He⁺ in a spherical cavity with a Robin wall: local-energy bounds

In atomic units, H = −½∇² − 2/r acts in the 3D continuum region r < 3, with ∂ψ/∂r = −ψ at r = 3. Bound E, the lowest level with ℓ = 1, from both sides. Levels are counted within that sector.

Bounds are rounded outwards (lower ones down, upper ones up). Gaps come from the printed numbers.

Put r = 3x and write the radial function as r f(x). On 0 < x < 1,
  Hf = [−x f″ − 4f′ − 12f]/(18x).
The boundary condition is f′(1) = −4f(1). If f > 0 inside, E lies between the extremes of the local energy e = Hf/f (Barta). For e to stay finite, f needs f′(0) = −3f(0) (the cusp).

For f = a₀ + a₁x + a₂x² that means 3a₀ + a₁ = 0 and 4a₀ + 5a₁ + 6a₂ = 0, so f = 6 − 18x + 11x². It has a zero between 0 and 1/2, since f(1/2) = −1/4, and gives no bound.

Degree 5 allows:
  f = 26 − 78x + 110x² − 90x³ + 41x⁴ − 8x⁵,
  f′ = −78 + 220x − 270x² + 164x³ − 40x⁴,
  f″ = 220 − 540x + 492x² − 160x³,
  18x·Hf = −164x + 300x² − 68x³ − 172x⁴ + 96x⁵,
  e = (−82 + 150x − 34x² − 86x³ + 48x⁴)/(234 − 702x + 990x² − 810x³ + 369x⁴ − 72x⁵).
Expand both polynomials in x^j(1 − x)^(5 − j):
j | numerator | denominator | ratio
0 | −82 | 234 | −0.350
1 | −260 | 468 | −0.556
2 | −254 | 522 | −0.487
3 | −108 | 288 | −0.375
4 | −36 | 81 | −0.444
5 | −4 | 9 | −0.444
The denominators are positive, so f has no other zero and e is a weighted mean of the ratios. Rows 1 and 0 prove −0.556 ≤ E ≤ −0.350. Subdivision sharpens that to −0.466 ≤ E ≤ −0.350, with e least near x = 0.46.

Degree 7 does better:
  f = 26 − 78x + 115x² − 112x³ + 79x⁴ − 40x⁵ + 13x⁶ − 2x⁷,
  f′ = −78 + 230x − 336x² + 316x³ − 200x⁴ + 78x⁵ − 14x⁶,
  f″ = 230 − 672x + 948x² − 800x³ + 390x⁴ − 84x⁵,
  18x·Hf = −214x + 636x² − 868x³ + 652x⁴ − 222x⁵ − 16x⁶ + 24x⁷,
  e = (−107 + 318x − 434x² + 326x³ − 111x⁴ − 8x⁵ + 12x⁶)/(234 − 702x + 1035x² − 1008x³ + 711x⁴ − 360x⁵ + 117x⁶ − 18x⁷).
Expand both polynomials in x^j(1 − x)^(7 − j):
j | numerator | denominator | ratio
0 | −107 | 234 | −0.4573
1 | −431 | 936 | −0.4605
2 | −773 | 1737 | −0.4450
3 | −819 | 1827 | −0.4483
4 | −532 | 1179 | −0.4512
5 | −202 | 459 | −0.4401
6 | −44 | 99 | −0.4444
7 | −4 | 9 | −0.4444
Rows 1 and 5, rounded outwards, prove −0.4605 ≤ E ≤ −0.4400. Subdivision sharpens that to −0.4577 ≤ E ≤ −0.4439, with e least near x = 0.05.

The next level in the sector is Δ ≈ 1.28 higher. Polynomials fitted to flatten e about a numerical solution's energy, checked exactly, give:
degree | lower | upper | gap/Δ | seconds
4 | −0.56 | −0.28 | 0.22 | 0.006
6 | −0.4512 | −0.4444 | 0.0053 | 0.01
8 | −0.447918 | −0.447845 | 5.7e-5 | 0.01
10 | −0.44788223 | −0.44788175 | 3.8e-7 | 0.02

At E ≈ −0.4479 the eigenfunction's series begins 1 − 3x + 4.41x² − 4.28x³ + 3.10x⁴ − 1.79x⁵, and f/26 begins 1 − 3x + 4.42x² − 4.31x³ + 3.04x⁴ − 1.54x⁵. The printed f of degree 7 has ⟨r⟩ ≈ 1.866, against 1.863 for the eigenfunction (both uncertified). Its bounds are 0.011 Δ apart, while its mean energy is only 5.8e-6 Δ above E (from unrounded values).

The sector's lowest level of H + g/r is concave in g, with slope ⟨1/r⟩. Local-energy bounds put it above −0.3865 at g = 0.1, above −0.5105 at g = −0.1 and below −0.4478 at g = 0. The two chords give 0.613 ≤ ⟨1/r⟩ ≤ 0.627.